Orientation of chlorotrifluoromethane in 500 kV/cm

Treat chlorotrifluoromethane (SMILES FC(F)(F)Cl) as a rigid symmetric top with B = 3.288 GHz. A static field of 500 kV/cm acts on its dipole of 0.36 D (B3LYP/def2-SVPD). The coupling is 0.5034 GHz per D·kV/cm. In units of B, rounded, with constants dropped and nuclear spin ignored,

H = J² − 27.6 cos θ,

where θ is the angle between axis and field. The angular momentum J has projection M = 0 on the field and K = 2 on the axis. Bound the lowest energy E in this sector, and its ⟨cos θ⟩. All claims are about this model, not about experiment.

Bounds, including derived ones and the tabulated min U and max U, are rounded outwards (lower ones down, upper ones up). Slacks come from the printed numbers.

Put c = cos θ and write the state's θ dependence as (1 − c²)f(c). Then H takes f to −(1 − c²)f″ + 6cf′ + (6 − 27.6c)f. Dropping the derivatives gives E ≥ −21.60, from c = 1. The field-free state f = 1 has ⟨c⟩ = 0 and ⟨c²⟩ = 1/7, so E ≤ 6.00.

For f = exp(∫W dc) the local energy is

U = 6 − 27.6c + 6cW − (1 − c²)(W′ + W²),

and Barta's inequalities put E between its least and greatest values on [−1, 1]. The least is concave in W, so finding a good polynomial W is a convex problem.

W = 2.9 gives U = −2.41 − 10.2c + 8.41c², with minimum −5.503 at c = 0.61.

W = 3.308 − 0.568c gives U ≈ −4.37486 − 3.99411c + 6.64424c² − 3.75789c³ + 0.32262c⁴, with minima −5.1604 at c = 0.5 and −5.1600 at c = 1.

W = 3.4578 − 0.9418c + 0.241c² gives U ≈ −5.014581 − 0.822088c + 2.810134c² − 4.131164c³ + 2.495566c⁴ − 0.453948c⁵ + 0.058081c⁶, with minima −5.10068 at c = 0.3 and −5.10106 at c = 0.75.

In the table, Ritz's upper bound uses a polynomial f of one degree more than W. Degree 25 gives E ≤ −5.09368003, which is 11.1 below the field-free state's energy. Slack is the distance from min U up to that bound, relative to 11.1. The moments are those of the dual optimum, an uncertified distribution on the lowest points of U.

degree of W | min U | slack | max U | Ritz | ⟨c⟩ | ⟨c²⟩ | time
0 | −5.51 | 3.8% | 17 | −1.8 | 0.609 | 0.370 | 40 ms
1 | −5.161 | 0.61% | 11 | −4.40 | 0.602 | 0.402 | 60 ms
2 | −5.1011 | 0.067% | 6 | −5.004 | 0.602 | 0.407 | 80 ms
3 | −5.0955 | 0.016% | 3.3 | −5.0873 | 0.602 | 0.407 | 100 ms
5 | −5.09379 | 0.00099% | −0.4 | −5.0936730 | 0.602 | 0.407 | 200 ms
7 | −5.0936888 | 7.9×10⁻⁵% | −2.6 | −5.09368003 | 0.602 | 0.407 | 300 ms

The state of degree 25 has ⟨c⟩ = 0.602 and ⟨c²⟩ = 0.407. Altogether −5.0936888 ≤ E ≤ −5.09368003, or about −16.75 GHz for chlorotrifluoromethane. Barta's lower bound is closer than Ritz's upper one at degree 0, 1, 2 and 3. The constant W = 27.6/6 would make U flat, and the bound exact, if the cos²θ coupling were W² ≈ 21.2 in place of 0.

E is concave in the coupling x = 27.6 of cos θ, with slope −⟨cos θ⟩. Lower bounds on either side (each from its own W), with the Ritz bound at x (rounded up), therefore enclose the slope. W of degree 0 gives E ≥ 0.1 at x = 17.6 and E ≥ −11.9 at 37.6, so (0.1 + 5)/10 ≤ ⟨cos θ⟩ ≤ (−5 + 11.9)/10, or 0.51 ≤ ⟨cos θ⟩ ≤ 0.69. W of degree 1 gives E ≥ −3.39 at x = 24.6 and E ≥ −7 at 30.6, so (−3.39 + 5.09)/3 ≤ ⟨cos θ⟩ ≤ (−5.09 + 7)/3, or 0.566 ≤ ⟨cos θ⟩ ≤ 0.637. W of degree 7 gives E ≥ −5.075637 at x = 27.57 and E ≥ −5.111748 at 27.63, so (−5.075637 + 5.09368)/0.03 ≤ ⟨cos θ⟩ ≤ (−5.09368 + 5.111748)/0.03, or 0.60143 ≤ ⟨cos θ⟩ ≤ 0.60227. The mean dipole of chlorotrifluoromethane along the field is between 0.21651 and 0.21682 D.

Gaps and ratios use the printed bounds unless stated. Intermediate decimals and uncertified values are each rounded from full precision. The final lower bound is the table's at degree 7.